A Landau-level droplet of twelve bosons at L = 28 with Gaussian repulsion: bounds from smaller clusters

Twelve bosons in the plane are restricted to one Landau level, with orbitals of angular momentum 0, 1, 2, … and total angular momentum L = 28, which leaves 3,036 states. A pair of relative angular momentum m (even) has the energy V_m = (1/2)^m, as for a Gaussian potential in the lowest level. Bound the least interaction energy E.

Bounds are rounded outwards (lower ones down, upper ones up), the certificate's constant down, and the first term of each S(x) up. Gaps come from the printed numbers.

The energy is Σ V_m n_m, where n_m ≥ 0 is the mean number of pairs with that m, so conditions on the n_m bound it from below. The m of the 66 pairs sum to 12/2 times the part of L that isn't in the centre of mass, so Σ m n_m ≤ 12·28/2 = 168, a mean m ≤ 28/11. The optimum, on the convex hull of V_m, is n₂ = 48 and n₄ = 18, with V₂ = 0.25 and V₄ = 1/16, so E ≥ 48·0.25 + 18·(1/16) → 13.12.

The guiding-centre structure factor at wave number √x is a mean square. Averaged over directions, that says S(x) = 6 exp(x/2) + Σ n_m L_m(x) ≥ 0, with Laguerre's L_m. With the first term rounded up, that optimum has S(1.2) ≈ 10.94 + 48·(−0.680) + 18·(−0.546) ≈ −31.5. Imposing it at 19 points up to x = 5 gives 22.96, at n₀ ≈ 15.34, n₂ ≈ 25.94, n₄ ≈ 16.08 and n₆ ≈ 8.63 (rounded afterwards). The rounded certificate is V_m ≥ 0.6778 − 0.109 m + 0.0488 L_m(1) + 0.273 L_m(1.2) for m = 0, 2, …, 28, so E ≥ 66·0.6778 − 0.109·168 − 0.0488·9.9 − 0.273·10.94 ≥ 22.95. The unrounded certificate, which isn't printed, proves the stronger 22.96.

Clusters give another bound. Let e_k(M) be the least energy of k particles with angular momentum M. Any k of the twelve have the same energy per pair as the whole, and a mean internal M ≤ 28(k − 1)/11, so the lower convex hull of e_k over all M ≤ 28 bounds that energy. Only M near the mean are listed, but the hull also takes in the others, bounded by diagonalization or by the hull for k − 1.
k = 3, mean M ≤ 56/11: for M = 1 to 10, e₃ ≥ 3, 1.875, 1.3125, 1.3125, 1.1367, 0.5093, 0.5093, 0.4545, 0.2174, 0.2174. The one internal state at M = 3 has (3 V₀ + 9 V₂)/4. The hull rests on M = 3 and 6, so E ≥ (66/3)·[(10/33)·1.3125 + (23/33)·0.5093] ≥ 16.55.
k = 4, mean M ≤ 84/11: for M = 3 to 12, e₄ ≥ 3.75, 3, 2.9999, 2.3179, 2.1029, 1.6146, 1.6146, 1.5104, 1.3657, 0.7952. The hull rests on M = 4 and 8, so E ≥ (66/6)·[(1/11)·3 + (10/11)·1.6146] ≥ 19.14.
k = 5, mean M ≤ 112/11: for M = 6 to 15, e₅ ≥ 5.1561, 4.7401, 3.9167, 3.6847, 3.2006, 3.2006, 2.661, 2.5401, 2.3853, 1.9481. The hull rests on M = 10 and 12, so E ≥ (66/10)·[(10/11)·3.2006 + (1/11)·2.661] ≥ 20.80.
k = 6, mean M ≤ 140/11: for M = 8 to 17, e₆ ≥ 7.3168, 6.6858, 6.0822, 5.8843, 5.1822, 5.1822, 4.6537, 4.2046, 4.024, 3.9121. The hull rests on M = 12 and 15, so E ≥ (66/15)·[(25/33)·5.1822 + (8/33)·4.2046] ≥ 21.75.
k = 7, mean M ≤ 168/11: for M = 11 to 20, e₇ ≥ 9.3921, 8.694, 8.4692, 7.6646, 7.3585, 7.1983, 6.7238, 6.1281, 5.9331, 5.6498. The hull rests on M = 14 and 18, so E ≥ (66/21)·[(15/22)·7.6646 + (7/22)·6.1281] ≥ 22.55.
k = 8, mean M ≤ 196/11: for M = 13 to 22, e₈ ≥ 12.6467, 11.7302, 11.4362, 10.612, 10.4206, 9.7373, 9.4985, 8.9542, 8.4854, 8.3095. The hull rests on M = 16 and 18, so E ≥ (66/28)·[(1/11)·10.612 + (10/11)·9.7373] ≥ 23.13.

From above, the best single configuration, in the orbitals 0⁵ 4⁷ (exponents are occupations), has n₀, n₂, …, n₁₄ ≈ 20.12, 29.53, 7.33, 3.28, 5.74, 0, 0, 0 and, from all its unrounded n_m, E ≤ 28.04. Diagonalization gives 17.31, 24.28, 16.16, 5.79, 2.28, 0.17, 0.01, 0.0001 and E ≤ 24.49.
bound | largest matrix | E ≥ | gap/24.49 | time
pairs | 1 | 13.12 | 46% | –
pairs and S(x) | 1 | 22.96 | 6.2% | 5 ms
k = 3 | 14 | 16.55 | 32% | 9 ms
k = 4 | 34 | 19.14 | 22% | 9 ms
k = 5 | 192 | 20.80 | 15% | 30 ms
k = 6 | 532 | 21.75 | 11% | 0.1 s
k = 7 | 1367 | 22.55 | 7.9% | 2 s
k = 8 | 638 | 23.13 | 5.6% | 0.2 s

For L = 25 to 30, the best of these methods, rerun at each L (reaching k = 8, 8, 8, 8, 8 and 6, with clusters capped at 1,600 states), put E in [25.13, 26.76], [24.45, 25.82], [23.79, 25.03], [23.13, 24.49], [22.50, 23.89], [21.65, 23.05].